Relaxation rate of a facilitated spin chain with a softened constraint

In equilibrium the sites of an infinite chain independently hold 0 or 1, with probabilities 2/3 and 1/3. Site i is redrawn at rate 1 if at least one of the sets {i − 1, i + 1, i + 2} and {i − 1, i + 2, i + 3} holds only 1's, and at rate 1/20 otherwise. Bound the generator's gap Δ.

All bounds are rounded outwards (lower ones down, upper ones up). The percentage width comes from the printed bounds, as does the percentage after “at least”, which is rounded down.

Minus the generator is H = Σhᵢ, where hᵢ = g(1 − average over site i), and the rate g depends on the context, which is written with a dot for that site. Comparison with independent sites gives Δ ≥ 1/20.

On 2 free sites (in parentheses) between fixed ones, the nonzero blocks of H are
0(00,01,10,11)000 (and 7 more with this spectrum): [[2,−1,−1,0], [−2,3,0,−1], [−2,0,3,−1], [0,−2,−2,4]]/60, eigenvalues 0, 1/20 (×2), 1/10
0(00,01,10,11)011 (and 5 more with this spectrum): [[2,−1,−1,0], [−2,3,0,−1], [−2,0,22,−20], [0,−2,−40,42]]/60, characteristic polynomial x(20x − 1)(600x² − 660x + 41), eigenvalues 0, 1/20, (33 − √843)/60, (33 + √843)/60
1(00,01,10,11)110 (and 1 more with this spectrum): [[21,−1,−20,0], [−2,22,0,−20], [−40,0,60,−20], [0,−40,−40,80]]/60, characteristic polynomial x(x − 1)(60x² − 123x + 25), eigenvalues 0, 0.229, 1, 1.82

On 3 free sites, the slowest blocks of H are
0(000,001,010,011,100,101,110,111)000 (and 2 more with this spectrum): [[3,−1,−1,0,−1,0,0,0], [−2,4,0,−1,0,−1,0,0], [−2,0,4,−1,0,0,−1,0], [0,−2,−2,5,0,0,0,−1], [−2,0,0,0,4,−1,−1,0], [0,−2,0,0,−2,5,0,−1], [0,0,−2,0,−2,0,5,−1], [0,0,0,−2,0,−2,−2,6]]/60, eigenvalues 0, 1/20 (×3), 1/10 (×3), 3/20
0(000,001,010,011,100,101,110,111)011: [[3,−1,−1,0,−1,0,0,0], [−2,4,0,−1,0,−1,0,0], [−2,0,23,−20,0,0,−1,0], [0,−2,−40,43,0,0,0,−1], [−2,0,0,0,4,−1,−1,0], [0,−2,0,0,−2,5,0,−1], [0,0,−2,0,−2,0,24,−20], [0,0,0,−2,0,−2,−40,44]]/60, characteristic polynomial x(20x − 1)²(10x − 1)(600x² − 660x + 41)(1200x² − 1440x + 151), eigenvalues 0, 1/20 (×2), (33 − √843)/60, 1/10, (36 − √843)/60, …

Upper bounds. A test function Σₓe^(ikx)uₓ gives Δ ≤ f/S, its Dirichlet form over its variance, per site. Below, [w] is 1 where the string w occurs and 0 elsewhere. For u = [000] at k = 0, f sums probability × rate × |change|² over one direction of each move that contributes: 00(1→0)00 16/243 × 1/30 × 9; 00(1→0)01 8/243 × 1/30 × 4; 00(1→0)1 4/81 × 1/30 × 1; 10(1→0)00 8/243 × 1/30 × 4; 10(1→0)01 4/243 × 1/30 × 1; 1(1→0)00 4/81 × 1/30 × 1. S is the Fourier sum of the covariances at all distances, and both come from unrounded values. The best few distinct bounds from each length of string, with k the best multiple of π/2 or π/3 for each u:
u | mean | covariance at distance 0, 1, … | k | S | f | Δ ≤
[0] | 2/3 | 2/9 | 0 | 2/9 | 88/3645 | 44/405
[00] | 4/9 | 20/81, 8/81 | 0 | 4/9 | 109/3645 | 0.0673
[01] | 2/9 | 14/81, −4/81 | π | 22/81 | 29/1215 | 29/330
[000] | 8/27 | 152/729, 80/729, 32/729 | 0 | 376/729 | 118/3645 | 59/940
[001] | 4/27 | 92/729, −16/729, −16/729 | π/2 | 124/729 | 7/405 | 63/620
[0000] | 16/81 | 1040/6561, 608/6561, 320/6561, 128/6561 | 0 | 3152/6561 | 224/6561 | 14/197
[00000] | 32/243 | 0.114, 0.0704, 0.0412, 0.0217, … | 0 | 0.3983 | 0.03200 | 0.0804
[000000] | 64/729 | 0.0801, 0.0508, 0.0313, 0.0183, … | 0 | 0.308 | 0.0279 | 0.0906
Optimizing u on 2, 3, 7, 9 sites (2, 4, 64, 256 parameters, 0.8 s) gives Δ ≤ 0.0673, 0.0598, 0.0560, 0.0558 at k = 0.

Lower bounds. Let εₘ be the least nonzero level of m consecutive terms with the worst fixed boundary. Terms more than 3 apart commute, so their products are ≥ 0, and ‖h‖ ≤ 1. Squaring the block and adding its translates, as Knabe did, then gives Δ ≥ (mεₘ − 3²)/(m − 3), which no length below makes positive. More flexibly, a semidefinite program makes Σᵢⱼhᵢhⱼ/(m − |i − j|) − γΣhᵢ/m + Y⊗1 − 1⊗Y ≥ 0 on the block, where Y acts on the excited states of m − 1 terms, within each class of strings that they connect. Over all translates Y cancels and only distant products are missing, so H² ≥ γH and Δ ≥ γ.
m | largest matrix | εₘ ≥ | that boundary | unknowns in Y | γ | seconds
4 | 16 | 1/20 | 0…000 | 448 | fails (≈ −0.092) | 0.2
5 | 32 | 1/20 | 0…000 | 1920 | 0.0127 | 3
6 | 64 | 1/20 | 0…000 | 7936 | 0.0542 | 85
7 | 128 | 0.049999 | 0…000 | – | not run | 0.1
8 | 256 | 0.049999 | 0…000 | – | not run | 0.6

What mattered at m = 5. Each version of that inequality is limited by a worst block state (uncertified), whose products at distance 0, 1, … add up to about the best γ, in units of its energy. With Y = 0 it has 56, 7, 5, 32, <1% of its energy on successive terms (averaged over degenerate states), whereas Y forces equal shares.
version | % of its energy in the leading contexts | products by distance | γ
Y = 0 | 1·011: 54, 1·010: 16, 1·111: 12, 1·000: 4, the rest: 14 | 0.695, 0.097, −0.067, −1.167, 0.001 | none
no products beyond distance 3 | 1·011: 19, 1·000: 12, 1·010: 11, 1·110: 8, the rest: 50 | 0.352, −0.007, −0.106, −0.257 | none
full | 1·011: 20, 1·000: 16, 1·010: 11, 0·000: 9, the rest: 44 | 0.3243, 0.0017, −0.0674, −0.2651, 0.0192 | 0.0127

So 0.0542 ≤ Δ ≤ 0.0558, a width of 2.9% of the upper bound. The level ε₈ ≤ 0.050001, with 31, ≈0, ≈0, ≈0, ≈0, ≈0, 31, 38% of its energy on successive terms (averaged over its degenerate states), lies at least 7.7% below Δ: the ends put it inside the bulk gap.